Exactly solvable pieces for the spin-1/2 Heisenberg model on a modulated checkerboard lattice, J = (1/4, 1, −1)

Spins 1/2 sit on an infinite checkerboard lattice with a periodic pattern of couplings. Its 2D cell has two sites (A1, A2), and A2(−1,−1) is A2 shifted by (−1,−1) cells. Each cell's six bonds form three symmetry classes:
class 1, J₁ = 1/4: A1–A2, A1–A2(−1,−1) (making chains)
class 2, J₂ = 1: A1–A1(0,1), A2–A2(1,0) (making chains)
class 3, J₃ = −1: A1–A2(−1,0), A1–A2(0,−1) (making chains)
H = Σ J Sᵢ·Sⱼ counts each bond once, with ħ = 1. Bound the ground-state energy per site, e.

Decimal bounds are rounded outwards (lower ones down, upper ones up). Gaps and percentages come from the printed numbers.

Let cₖ be the mean of ⟨S·S⟩ over class k. The classes have 1, 1 and 1 bonds per site, so e = (1/4)c₁ + c₂ − c₃. An operator inequality on a small piece, averaged over its symmetry copies, constrains c₁, c₂ and c₃ in any state. Minimizing e under such constraints gives a lower bound. A piece's sites are numbered as listed, and a sum of spins shares its letter with its quantum number.

Single bonds allow −3/4 ≤ c₁, c₂, c₃ ≤ 1/4, so e ≥ −19/16, with the optimum c = (−3/4, −3/4, 1/4).

Stars.
(a) On the two-arm star {A1, A1(0,1), A1(0,−1)}, K = S₂+S₃ and T = S₁+K give S₁·K = (1/2)T(T+1) − (1/2)K(K+1) − 3/8, with minimum −1 at (K, T) = (1, 1/2) (next 0 at (0, 1/2), then 1/2 at (1, 3/2)). Its two bonds of class 2 give 2c₂ ≥ −1, which the last optimum's −3/2 violates.
(b) On the three-arm star {A1, A2, A1(0,1), A1(0,−1)}, K = S₂+S₃+S₄ and T = S₁+K give S₁·K = (1/2)T(T+1) − (1/2)K(K+1) − 3/8, with minimum −5/4 at (K, T) = (3/2, 1) (next −3/4 at (1/2, 0), then 1/4 at (1/2, 1)). Its bonds 1–2 (class 1) and 1–3, 1–4 (class 2) give c₁ + 2c₂ ≥ −5/4, which the last optimum's −9/4 violates.
By c₃ ≤ 1/4, (a) and (b), e = (−c₃) + (1/4)(2c₂) + (1/4)(c₁ + 2c₂) ≥ −1/4 − 1/4 − 5/16 = −13/16, now at c = (−1/4, −1/2, 1/4).

Simplices.
(c) On the triangle {A1, A2, A2(−1,0)}, T = S₁+S₂+S₃ gives S₁·S₂ + S₁·S₃ + S₂·S₃ = (1/2)T(T+1) − 9/8, with minimum −3/4 at T = 1/2 (next 3/4 at 3/2). Its bonds 1–2 (class 1), 2–3 (class 2) and 1–3 (class 3) give c₁ + c₂ + c₃ ≥ −3/4, which the last optimum's −1/2 satisfies.
They gain nothing, as c = (−1/4, −1/2, 1/4) still satisfies the one inequality kept for these pieces.

Complete multipartite pieces.
(d) On the square {A1, A2(−1,0), A2, A1(0,1)} (opposite corners first), K = S₁+S₂, L = S₃+S₄ and T = K+L give K·L = (1/2)T(T+1) − (1/2)L(L+1) − (1/2)K(K+1), with minimum −2 at (K, L, T) = (1, 1, 0) (next −1 at (1, 1, 1)). Its bonds 1–3, 2–4 (class 1) and 1–4, 2–3 (class 2) give 2c₁ + 2c₂ ≥ −2, which the last optimum's −3/2 satisfies.
They gain nothing, as c = (−1/4, −1/2, 1/4) still satisfies all 3 inequalities kept for these pieces. The others are 2c₂ + 2c₃ ≥ −2, from equal weights on the square {A1, A2, A1(0,1), A2(−1,0)} (opposite corners first); and 2c₁ + 2c₃ ≥ −2, from equal weights on the square {A1, A1(1,0), A2, A2(0,−1)} (opposite corners first).

Pieces with weighted inner bonds gain nothing, as c = (−1/4, −1/2, 1/4) still satisfies all 56 inequalities kept for these pieces, which aren't listed here.

Trial states give upper bounds.
Put A2 down and A1 up, reversing with each step along the first or second axis. Then 2 of 2, 2 of 2 and 0 of 2 bonds are antiparallel, so c = (−1/4, −1/4, 1/4) and e ≤ −9/16 = −0.5625.
On each antiparallel bond of class 2, with i up and j down, now apply exp(−2iθ SˣᵢSʸⱼ), and write s = sin θ, u = cos θ. These gates commute, and a partner of spin S shortens a site's mean spin by u^(2S). Summing 2S over a site's partners gives m = 2. With g = uᵐ⁻¹, a gated bond's ⟨S·S⟩ is multiplied by gᵢgⱼ + s(gᵢ + gⱼ), and any other's by u^(2S) for each partner that its ends don't share:
  c₁ = −(1/4)u⁴
  c₂ = −(1/4)u² − (1/2)su
  c₃ = (1/4)u⁴
At s = 0.27, c ≈ (−0.21488, −0.36176, 0.21488) and e ≤ −0.6303.

Each row keeps the pieces above it, except in the last column. Gaps run from the exact fractions above to the −0.6303 of the gated state, relative to its magnitude.
pieces added | inequalities kept for these pieces (the strongest for each left side) | e ≥ | gap | e ≥ from these and single bonds
single bonds | 6 | −1.1875 | 88% | −1.1875
stars | 16 | −0.8125 | 29% | −0.8125
simplices | 1 | −0.8125 | 29% | −1.0625
complete multipartite pieces | 3 | −0.8125 | 29% | −1.0625
pieces with weighted inner bonds | 56 | −0.8125 | 29% | −0.8375
The last column also rests on:
  −2c₁ + c₂ − 2c₃ ≥ −3/4, from weights 1 (2–3) and −2 (1–2, 1–3) on the triangle {A1, A2, A2(−1,0)}
  2c₁ + 4c₂ + c₃ ≥ −9/4, from weights 2 (1–2, 1–3, 1–4) and 1 (3–4) on the tailed triangle {A1, A1(0,−1), A2, A1(0,1)}
  for simplices, e = (3/4)c₂ + (5/4)(−c₃) + (1/4)(c₁ + c₂ + c₃) ≥ −9/16 − 5/16 − 3/16 = −17/16
  for complete multipartite pieces, e = (3/4)c₂ + (−c₃) + (1/8)(2c₁ + 2c₂) ≥ −9/16 − 1/4 − 1/4 = −17/16
  for pieces with weighted inner bonds, e = (41/40)(−c₃) + (1/10)(−2c₁ + c₂ − 2c₃) + (9/40)(2c₁ + 4c₂ + c₃) ≥ −41/160 − 3/40 − 81/160 = −67/80
Of the inequalities kept in all rows together, 68 aren't printed above, as no bound in the table needs them.

So −0.8125 ≤ e ≤ −0.6303. The gated state leaves slack 0.0351 in c₃ ≤ 1/4, 0.2765 in (a) and 0.3116 in (b). Multiplied by 1, 1/4 and 1/4, that is 19%, 38% and 43% of the gap of 0.1822. With e ≤ −0.6303, single bonds and the lettered inequalities force −0.500 ≤ c₂ ≤ −0.192; c₃ ≥ 0.067.

Varying J₁ alone also uses:
  2c₁ + c₂ ≥ −5/4, from equal weights on the three-arm star {A1, A2, A1(0,1), A2(−1,−1)}
  2c₁ + 2c₂ ≥ −3/2, from equal weights on the four-arm star {A1, A2, A1(0,1), A1(0,−1), A2(−1,−1)}
The bound is then a broken line:
J₁ | optimal c | e ≥
0 to 1 | (−1/4, −1/2, 1/4) | −3/4 − (1/4)J₁
1 to 2 | (−1/2, −1/4, 1/4) | −1/2 − (1/2)J₁